Bending LiHeH⁵⁺

In shape I: Nuclei 1–3, of charges 3, 1, 2, are fixed in the xy plane with R₁₂ = 1.1, R₂₃ = 1.1 and an angle of 60° at 2, which the x axis bisects. The angle opens to 90° in II, 120° in III, 150° in IV and 170° in V. An electron in ℝ³ has H = −½Δ − Σ Zᵢ/rᵢ in atomic units, Zᵢ being the 3 charges and rᵢ its distances to them. How do I, II, III, IV and V rank by the ground energy E, and by E + U with the nuclear repulsion U?

Bounds are rounded outwards (lower ones down, upper ones up). Differences and the percentage come from the printed bounds.

First, each one's point group, its repulsion, and the upper bound from an atomic orbital exp(−Zᵢrᵢ) on the best site:
I (Cs): U = 11/1.1 = 10. Site 1 feels the potential 3/1.1 ≈ 2.73, and gives E ≤ −7.21.
II (Cs): U = 5/1.1 + 6/√2.42 is in [8.40240, 8.40241]. Site 1 feels the potential 1/1.1 + 2/1.56 ≈ 2.19, and gives E ≤ −6.68.
III (Cs): U = 5/1.1 + 6/√3.63 is in [7.69463, 7.69464]. Site 1 feels the potential 1/1.1 + 2/1.91 ≈ 1.96, and gives E ≤ −6.45.
IV (Cs): U = 5/1.1 + 6/2.125037 is in [7.36893, 7.36894]. Site 1 feels the potential 1/1.1 + 2/2.13 ≈ 1.85, and gives E ≤ −6.34.
V (Cs): U = 5/1.1 + 6/2.191628 is in [7.28314, 7.28315]. Site 1 feels the potential 1/1.1 + 2/2.19 ≈ 1.82, and gives E ≤ −6.31.

By Lieb's monotonicity theorem, E can't fall if none of the 3 distances shrinks.
E(I) ≤ E(II): going from one to the other stretches R₁₃ from 1.1 to 1.56.
E(II) ≤ E(III): going from one to the other stretches R₁₃ from 1.56 to 1.91.
E(III) ≤ E(IV): going from one to the other stretches R₁₃ from 1.91 to 2.13.
E(IV) ≤ E(V): going from one to the other stretches R₁₃ from 2.13 to 2.19.

Write E = −k²/2. Relative to −½Δ + k²/2, each k/rᵢ has the eigenvalue 1/n on the nth shell of Sturmians (hydrogen orbitals with exponent k) about its site. Raising these to 1/(N+1) past shell N can only strengthen the attraction, and dropping them only weaken it, so finite matrices enclose E (Birman–Schwinger). The table has these enclosures, and how many of the 10 pairs they order.
N | I | II | III | IV | V | by E | by E+U | time
2 | [−8.25, −6.02] | [−8.09, −5.27] | [−8.07, −5.04] | [−8.07, −4.97] | [−8.07, −4.96] | 0 | 0 | 40 ms
4 | [−7.57, −7.15] | [−7.07, −6.37] | [−6.91, −5.95] | [−6.86, −5.75] | [−6.85, −5.70] | 4 | 4 | 50 ms
6 | [−7.47, −7.30] | [−6.89, −6.61] | [−6.67, −6.30] | [−6.58, −6.14] | [−6.56, −6.10] | 6 | 7 | 0.1 s
8 | [−7.430, −7.348] | [−6.84, −6.69] | [−6.60, −6.40] | [−6.50, −6.27] | [−6.47, −6.23] | 7 | 8 | 0.3 s
12 | [−7.411, −7.380] | [−6.801, −6.750] | [−6.548, −6.479] | [−6.437, −6.355] | [−6.408, −6.322] | 9 | 9 | 3.2 s

N = 12 leaves open IV/V in E + U. The ground state is invariant under its point group, and the same shells give a floor ρ under the second invariant level. So an invariant Gaussian trial function with variance σ² has Temple's E ≥ ⟨H⟩ − σ²/(ρ − ⟨H⟩).
IV: 246 functions (2.2 s) give E ≤ ⟨H⟩ ≤ −6.404653 and σ² ≤ 0.000463; with ρ = −4.53, E(IV) ≥ −6.404653 − 0.000463/1.874653 ≥ −6.40490.
V: 246 functions (2.3 s) give E ≤ ⟨H⟩ ≤ −6.374344 and σ² ≤ 0.000474; with ρ = −4.5, E(V) ≥ −6.374344 − 0.000474/1.874344 ≥ −6.37460.

With the best bounds above, the differences in E are II − I in [0.579, 0.661], III − II in [0.20, 0.33], IV − III in [0.074, 0.144] and V − IV in [0.03005, 0.03056]. So I < II < III < IV < V. The widest enclosure is 6.9% of the least difference between I and V, 1.0054. The differences in E + U are IV − V in [0.05522, 0.05575], III − IV in [0.182, 0.252], II − III in [0.38, 0.51] and I − II in [0.936, 1.019]. So V < IV < III < II < I.